Error bounds on the quadrupole moment Θ_zz of SH⁻

SH⁻ has a bond of 1.35 Å, with z pointing from S to H. Ĥ is the Coulomb Hamiltonian of 8 electrons (10 more are frozen) in 9 orbitals: 4σ² 5σ² 2π⁴ of Hartree–Fock (RHF) in aug-cc-pVDZ, and the span of their 5 most occupied MP2 natural virtuals. Its rounded integrals define a finite-basis problem, not the continuum one. Energies are in mEh, with totals counted from E(RHF) = −398.134 Eh. The Fock levels are 4σ −645 (81% on S), 5σ −253 (66% on S), 2π −95 (100% on S), 6σ 603 (56% on S), 3π 704 and 1δ 845. Percentages are uncertified weights of orbitals on atoms and, below, of vectors in excitations i → a of the RHF determinant (only the largest are listed).

ψ is the lowest of 1380 ¹A₁ states (in C₂v), and A is the quadrupole moment Θ_zz, ½Σq(3z² − r²) over all charges q, about the centre of nuclear charge (in ea₀²). Operators are projected on these states. Enclose ⟨A⟩ in ψ from the means E, a and standard deviations σ, Δ of Ĥ, A in trial states φ: the normalized Møller–Plesset wavefunctions through a given order. A sharp floor under the second level may be used. Bounds are rounded outwards. Widths are taken from the printed bounds; other table entries, intermediate steps and diagnostics use unrounded values.

As an exception, ratios quoted in the text come from the printed numbers. Bounds on sin θ and the margin after ± are rounded up, and the worst-case cos θ down.

The one-electron matrix of A has the rounded eigenvalues −5.63, −2, 0.11 (×2), 0.75, 1.63 (×2), 1.96 (×2), and the nuclei and frozen electrons add 5.90. Filling the unrounded ones from either end with 4 pairs gives A₋ = −9 ≤ A ≤ A₊ = 20.3. Shell by shell, RHF gives 5.900 (nuclei and frozen electrons) − 2×0.746 (4σ) − 2×3.176 (5σ) + 4×1.301 (2π) ≈ 3.26. The determinant's Δ² = 2×2.30² (4σ → 6σ) + 4×0.884² (2π → 3π) + 2×1.24² (5σ → 6σ) ≈ 4.10², and its σ² = 365² is 27% 2π² → 1δ², 17% 5σ 2π → 6σ 3π and 15% 2π² → 3π². The second ¹A₁ level (95% 2π → 3π), rounded down, is β = 415. A verified Cholesky factorization of Ĥ − β plus a rank-one term proves that only ψ lies below it (this step needs the whole matrix, and is not timed below).

Write ψ = φ cos θ + χ sin θ, with χ ⊥ φ. Any admixture of levels above β adds to the spread of φ's energy, so (Temple, Eckart) tan θ ≤ σ/(β − E), which for order 1 is 101.7/(415 + 80.3): at worst, sin θ = 0.2012 and cos θ = 0.9795. If B ⪰ 0 has mean b in φ, Cauchy–Schwarz gives ⟨B⟩ ≥ ⟨ψ|B|φ⟩²/b ≥ (b cos θ − Δ sin θ)²/b for a positive bracket (Weinhold). Here a = 3.26 and Δ = 4.045. For B = A + 9 the bracket is 12.26×0.9795 − 4.045×0.2012 = 11.19, so ⟨A⟩ ≥ −9 + 11.19²/12.26 ≈ 1.2. For B = 20.3 − A the bracket is 17.04×0.9795 − 4.045×0.2012 = 15.88, so ⟨A⟩ ≤ 20.3 − 15.88²/17.04 ≈ 5.6. Without Δ, the bound a ± (A₊ − A₋) sin θ = 3.26 ± 5.90 is 2.7 times as wide.

The same steps for each trial state, with the milliseconds taken to find it, give:
φ | dimension | ms | E | σ | a | Δ | sin θ ≤ | lower | upper
RHF | 1 | <0.1 | 0.0 | 365 | 3.26 | 4.10 | 0.661 | −5.6 | 14.4
order 1 | 68 | 2 | −80.3 | 102 | 3.26 | 4.05 | 0.202 | 1.2 | 5.6
order 2 | 723 | 3 | −85.0 | 32.2 | 3.33 | 4.03 | 0.0644 | 2.7 | 4.0
order 3 | 1334 | 4 | −85.5 | 10.7 | 3.36 | 4.02 | 0.0215 | 3.18 | 3.54
order 4 | 1380 | 5 | −85.6 | 4.10 | 3.37 | 4.02 | 0.00820 | 3.30 | 3.44
order 6 | 1380 | 8 | −85.6 | 0.701 | 3.376 | 4.02 | 0.00141 | 3.364 | 3.388
order 8 | 1380 | 11 | −85.6 | 0.132 | 3.3768 | 4.02 | 0.000265 | 3.3747 | 3.3790

The RHF value, 3.25830001, is first excluded by order 4, and order 8 proves that correlation in this space raises ⟨A⟩ by 0.1163 to 0.1207 ea₀². ⟨A⟩ is positive, as order 1 is the first to prove. The width at order 8 is 3.6% of 0.119, the distance from RHF's 3.258 to the uncertified true 3.377.

Diagonalization (uncertified) gives E₀ = −85.57 and ⟨A⟩ = 3.37699, and locates the slack. For some of the trial states, the table compares the bound on sin θ that an exact E₀ would allow with the true value, and then shows what the error χ is made of and how much it changes ⟨A⟩:
φ | E − E₀ | Eckart's √((E − E₀)/(β − E₀)) | true sin θ | χ | cosine of χ and (A − a)φ | linear term, sin 2θ ⟨χ, Aφ⟩ | ⟨A⟩ − a
order 1 | 5.3 | 0.11 | 0.059 | 50% doubles | 0.24 | 0.11 | 0.11
order 2 | 0.55 | 0.034 | 0.020 | 47% doubles | 0.30 | 0.048 | 0.047
order 3 | 0.068 | 0.012 | 0.0074 | 51% doubles | 0.30 | 0.018 | 0.018
order 4 | 0.011 | 0.0046 | 0.0029 | 51% doubles | 0.30 | 0.0070 | 0.0070
order 6 | 0.00032 | 0.00080 | 0.00051 | 48% doubles | 0.26 | 0.0011 | 0.0011

At order 2, the bound on sin θ is 3.2 times the truth: it allows for an error only 501 above E₀, while the root-mean-square excitation is 1620.

With order 8's sin θ ≤ 0.000265, other observables are bounded too:
observable | range | RHF | a | Δ | lower | upper
inverse-distance sum at H, Σ1/r over the active electrons, with r measured from the H nucleus (in a₀⁻¹) | [2.39, 4.52] | 3.6293 | 3.61739 | 0.467 | 3.61714 | 3.61764
occupation of 6σ, the number of electrons in that orbital | [0, 2] | 0 | 0.03319 | 0.229 | 0.03307 | 0.03332

Varying S–H, with new orbitals, order 8 gives:
S–H | β − E | σ | sin θ ≤ | range | a | Δ | lower | upper
1.20 Å | 515 | 0.0933 | 0.000182 | [−7.4, 18.9] | 3.3403 | 3.44 | 3.3390 | 3.3416
1.35 Å | 501 | 0.132 | 0.000265 | [−9, 20.3] | 3.3768 | 4.02 | 3.3747 | 3.3790
1.60 Å | 456 | 0.260 | 0.000572 | [−12, 22.9] | 3.177 | 5.20 | 3.170 | 3.183
1.80 Å | 396 | 0.408 | 0.00104 | [−14.6, 25.2] | 2.718 | 6.15 | 2.704 | 2.731
2.20 Å | 298 | 0.739 | 0.00249 | [−20.3, 30.6] | 1.141 | 7.76 | 1.102 | 1.180

So ⟨A⟩ is higher at 1.35 Å than at any other value shown.